Eight bosons on Haldane's sphere at 2l = 6 with Coulomb repulsion

N = 8 bosons share the 7 orbitals of one Landau level on a sphere, a finite shell with l = 3. That is the value 2l = N − 2 of the Moore–Read ν = 1 state. With n_m the number of pairs of angular momentum 2l − m (m even), and Haldane's pseudopotentials V_m as coefficients,
H = 1.0196 n₀ + 0.4149 n₂ + 0.3336 n₄ + 0.3109 n₆.
These are the rounded values for 1/r (in units of e²/εℓ) in the n = 0 Landau level, with r the chord in magnetic lengths ℓ and radius √3. There is no neutralizing background. Bound the ground-state energy E.

Bounds are rounded outwards (lower ones down, upper ones up), and the certificate's constant down. Gaps come from the printed numbers.

The 4 numbers n_m ≥ 0 sum to 28. Spread evenly over the pair states they give 18.97, the mean energy of all 3,003 states. The occupations 2004002 of the L_z orbitals give E ≤ 15.67. An unrestricted condensate (60 ms) gives E ≤ 16.48. The best vector in 151 occupation states (10 ms) gives E ≤ 14.21. Gaps to the best upper bound are given as shares of the 4.76 gained below that mean.

Minimizing ⟨H⟩ over mean n_m, under conditions that every state obeys, bounds E from below. The rank-k density multipole has the square G_k = 8 + 2 Σ R_k(m) n_m ≥ 0, where the 6j symbol in R_k(m) = 7(−1)^m{3 3 6−m; 3 3 k} makes it a polynomial in x = (6 − m)(7 − m)/24 − 1: R₁ = x, R₂ = (24 x² + x − 8)/15.
With G₁ alone, the minimum 12.05 has n₀ = 8/11 and n₂ = 300/11, where R₁ ≈ 0.750, −0.167 and G₁ = 0. Dually, with rounded multipliers, every V_m ≥ 0.5248 + 0.6597 R₁, and Σ R_k n_m ≥ −4, so E ≥ 28·0.5248 − 4·0.6597 ≥ 12.05.
With G₁ and G₂ alone, the minimum 13.83 has n₀ = 48/11, n₂ = 216/11 and n₆ = 4, where R₂ ≈ 0.417, −0.500, 1.000 and G₁ = G₂ = 0. Dually, again with rounded multipliers, every V_m ≥ 0.5885 + 0.4686 R₁ + 0.1910 R₂, so E ≥ 28·0.5885 − 4·0.6596 ≥ 13.83.
Each row gives the bound, and the multipole that its minimum violates most, both from unrounded n_m.
conditions | E ≥ | gap | worst multipole | time
G_k, k ≤ 1 | 12.05 | 45% | G₂ = −19 | <1 ms
G_k, k ≤ 2 | 13.83 | 8.0% | all ≥ 0 | <1 ms
Onsager's choice, subtracting the potential's own multipole expansion, gives 12.96 (gap 26%).

A rounded certificate for the full linear program subtracts
0.2343 G₁ + 0.0955 G₂
from H, leaving the constant −2.6384 and pair energies ≥ 0.5885. So E ≥ 28·0.5885 − 2.6384 ≥ 13.83. The best trial state's excess of 0.38 over that sits, by unrounded values, in G₂ (68%) and n₄ (32%).

In all, 13.83 ≤ E ≤ 14.21.

The mean n_m at each optimum, and the structure factor from all the unrounded n_m (uncertified):
m | x | spread evenly | linear program | best trial
0 | 0.75 | 13.00 | 4.36 | 5.16
2 | −0.17 | 9.00 | 19.64 | 16.98
4 | −0.75 | 5.00 | 0 | 3.28
6 | −1.00 | 1.00 | 4.00 | 2.58
G_k/8 for k = 1, …, 6, linear program: 0, 0, 1.00, 4.45, 1.27, 2.22.
Best trial: 0, 0.32, 1.41, 3.37, 1.80, 2.18.

Adding ⟨H⟩ ≤ 14.21 and extremizing each quantity proves that every ground state has 4.36 ≤ ⟨n₀⟩ ≤ 5.25, 15.66 ≤ ⟨n₂⟩ ≤ 19.64, 16.73 ≤ ⟨G₄⟩ ≤ 35.82 and G₁ ≤ 1.58. As L(L + 1) = 12 G₁, its angular momentum is L ≤ 3, out of a possible 24.